Testing second-order perturbation theory for a quadratic-plus-quartic potential in four dimensions

(a) A particle in four dimensions has H = −∇² + V with V = r⁴/5 + 3r²/5 (ħ²/2m = 1). E₀ is its lowest energy with angular momentum ℓ = 2. Let C be the energy through second order in P = r⁴/5 − 2r²/5. First order is too high and the second-order term is negative, which suggests E₀ ≥ C. Prove or refute this.
(b) As in (a), with ℓ = 3.

Bounds are rounded outwards (lower ones down, upper ones up). Gaps and percentages come from the rounded numbers as printed.

(a) Writing ψ = r²Yf(r), with Y a spherical harmonic, makes f a radial function in 8 dimensions, with ∇²f = f″ + 7f′/r and weight r⁷.

Without P the state is φ = e^(−r²/2), at energy 8. Averaging over the normalized φ², ⟨rⁿ⁺²⟩/⟨rⁿ⟩ = (n + 8)/2, so ⟨r²⟩ = 4, ⟨r⁴⟩ = 20, ⟨r⁶⟩ = 120 and ⟨r⁸⟩ = 840. Then the first order is ⟨r⁴/5 − 2r²/5⟩ = 4 − 8/5 = 12/5. The correction gφ solves −∇²g + 2rg′ = −r⁴/5 + 2r²/5 + 12/5, and matching powers gives g = −r⁴/40 − 3r²/20. The second order is
  ⟨g(P − 12/5)⟩ = ⟨−r⁸/200 − r⁶/50 + 3r⁴/25 + 9r²/25⟩ = −21/5 − 12/5 + 12/5 + 36/25 = −69/25
so C = 8 + 12/5 − 69/25 = 191/25 = 7.64.

For real W(r), integrating ‖f′ + Wf‖² by parts gives H = A†A + U, with A = d/dr + W and U = V + div W − W², where div W = W′ + 7W/r (it is enough to treat f that vanish near r = 0). As A†A ≥ 0, E₀ ≥ inf U, and a number lies under U if the difference can be written with no negative term. With W = ar, U = r⁴/5 + (3/5 − a²)r² + 8a, and inf U is largest near a = 1.34. For W = 4r/3,
  div W = 32/3 and W² = 16r²/9
  U = r⁴/5 − 53r²/45 + 32/3
  U − 357/40 = r⁴/5 − 53r²/45 + 209/120 = (1/5)(r² − 53/18)² + 5/648 ≥ 0
so E₀ ≥ 357/40 = 8.925. That exceeds C, so the claim is true here.

Upper bound. The mean energy of any trial state is at least E₀. The state f = e^(−ar²/2) has ⟨rⁿ⁺²⟩/⟨rⁿ⟩ = (n + 8)/(2a), and kinetic energy 4a. So ⟨H⟩ = 4a + 4/a² + 12/(5a), which has a minimum near a = 1.42, and a = 7/5 gives E₀ ≤ 28/5 + 100/49 + 12/7 = 2292/245 < 9.3552.

A more flexible state does better. Take f = (1 + 3r²/8)φ with φ = e^(−7r²/8), so that f′/φ = −21r³/32 − r. Averaging over the normalized φ², ⟨rⁿ⁺²⟩/⟨rⁿ⟩ = 2(n + 8)/7, so ⟨r²⟩ = 16/7, ⟨r⁴⟩ = 320/49, ⟨r⁶⟩ = 7680/343 and ⟨r⁸⟩ = 30720/343. Then
  norm = ⟨9r⁴/64 + 3r²/4 + 1⟩ = 45/49 + 12/7 + 1 = 178/49
  kinetic = ⟨441r⁶/1024 + 21r⁴/16 + r²⟩ = 135/14 + 60/7 + 16/7 = 41/2
  potential = ⟨9r⁸/320 + 15r⁶/64 + 13r⁴/20 + 3r²/5⟩ = 864/343 + 1800/343 + 208/49 + 48/35 = 22952/1715
and E₀ ≤ (41/2 + 22952/1715)/(178/49) < 9.3274.

So 8.9250 ≤ E₀ ≤ 9.3274, a gap of 4.3% of the height above the bottom of the well. Numerically (uncertified) E₀ ≈ 9.32522. On the same scale the lower bound misses it by 4.3%, and the upper bounds 9.3552 and 9.3274 by 0.32% and 0.023%. C = 7.64 lies below the numerical E₀ by 18% of that scale.

(b) Writing ψ = r³Yf(r), with Y a spherical harmonic, makes f a radial function in 10 dimensions, with ∇²f = f″ + 9f′/r and weight r⁹.

Without P the state is φ = e^(−r²/2), at energy 10. Averaging over the normalized φ², ⟨rⁿ⁺²⟩/⟨rⁿ⟩ = (n + 10)/2, so ⟨r²⟩ = 5, ⟨r⁴⟩ = 30, ⟨r⁶⟩ = 210 and ⟨r⁸⟩ = 1680. Then the first order is ⟨r⁴/5 − 2r²/5⟩ = 6 − 2 = 4. The correction gφ solves −∇²g + 2rg′ = −r⁴/5 + 2r²/5 + 4, and matching powers gives g = −r⁴/40 − r²/5. The second order is
  ⟨g(P − 4)⟩ = ⟨−r⁸/200 − 3r⁶/100 + 9r⁴/50 + 4r²/5⟩ = −42/5 − 63/10 + 27/5 + 4 = −53/10
so C = 10 + 4 − 53/10 = 87/10 = 8.7.

For real W(r), integrating ‖f′ + Wf‖² by parts gives H = A†A + U, with A = d/dr + W and U = V + div W − W², where div W = W′ + 9W/r (it is enough to treat f that vanish near r = 0). With W = ar, U = r⁴/5 + (3/5 − a²)r² + 10a, and inf U is largest near a = 1.42. For W = 3r/2,
  div W = 15 and W² = 9r²/4
  U = r⁴/5 − 33r²/20 + 15
  U − 23/2 = r⁴/5 − 33r²/20 + 7/2 = (1/5)(r² − 33/8)² + 31/320 ≥ 0
so E₀ ≥ 23/2 = 11.5. That exceeds C, so the claim is true here.

Upper bound. Take f = φ = r^(2/3) e^(−5r²/6), so that f′/φ = 2/(3r) − 5r/3. Averaging over the normalized φ², ⟨rⁿ⁺²⟩/⟨rⁿ⟩ = (3n + 34)/10, so ⟨1/r²⟩ = 5/14, ⟨r²⟩ = 17/5 and ⟨r⁴⟩ = 68/5. Then
  kinetic = ⟨25r²/9 − 20/9 + 4/(9r²)⟩ = 85/9 − 20/9 + 10/63 = 155/21
  potential = ⟨r⁴/5 + 3r²/5⟩ = 68/25 + 51/25 = 119/25
and E₀ ≤ 155/21 + 119/25 = 6374/525 < 12.141.

So 11.500 ≤ E₀ ≤ 12.141, a gap of 5.3% of the height above the bottom of the well. Numerically (uncertified) E₀ ≈ 12.1322. On the same scale the lower bound misses it by 5.2%, and the upper by 0.073%. C = 8.7 lies below the numerical E₀ by 28% of that scale.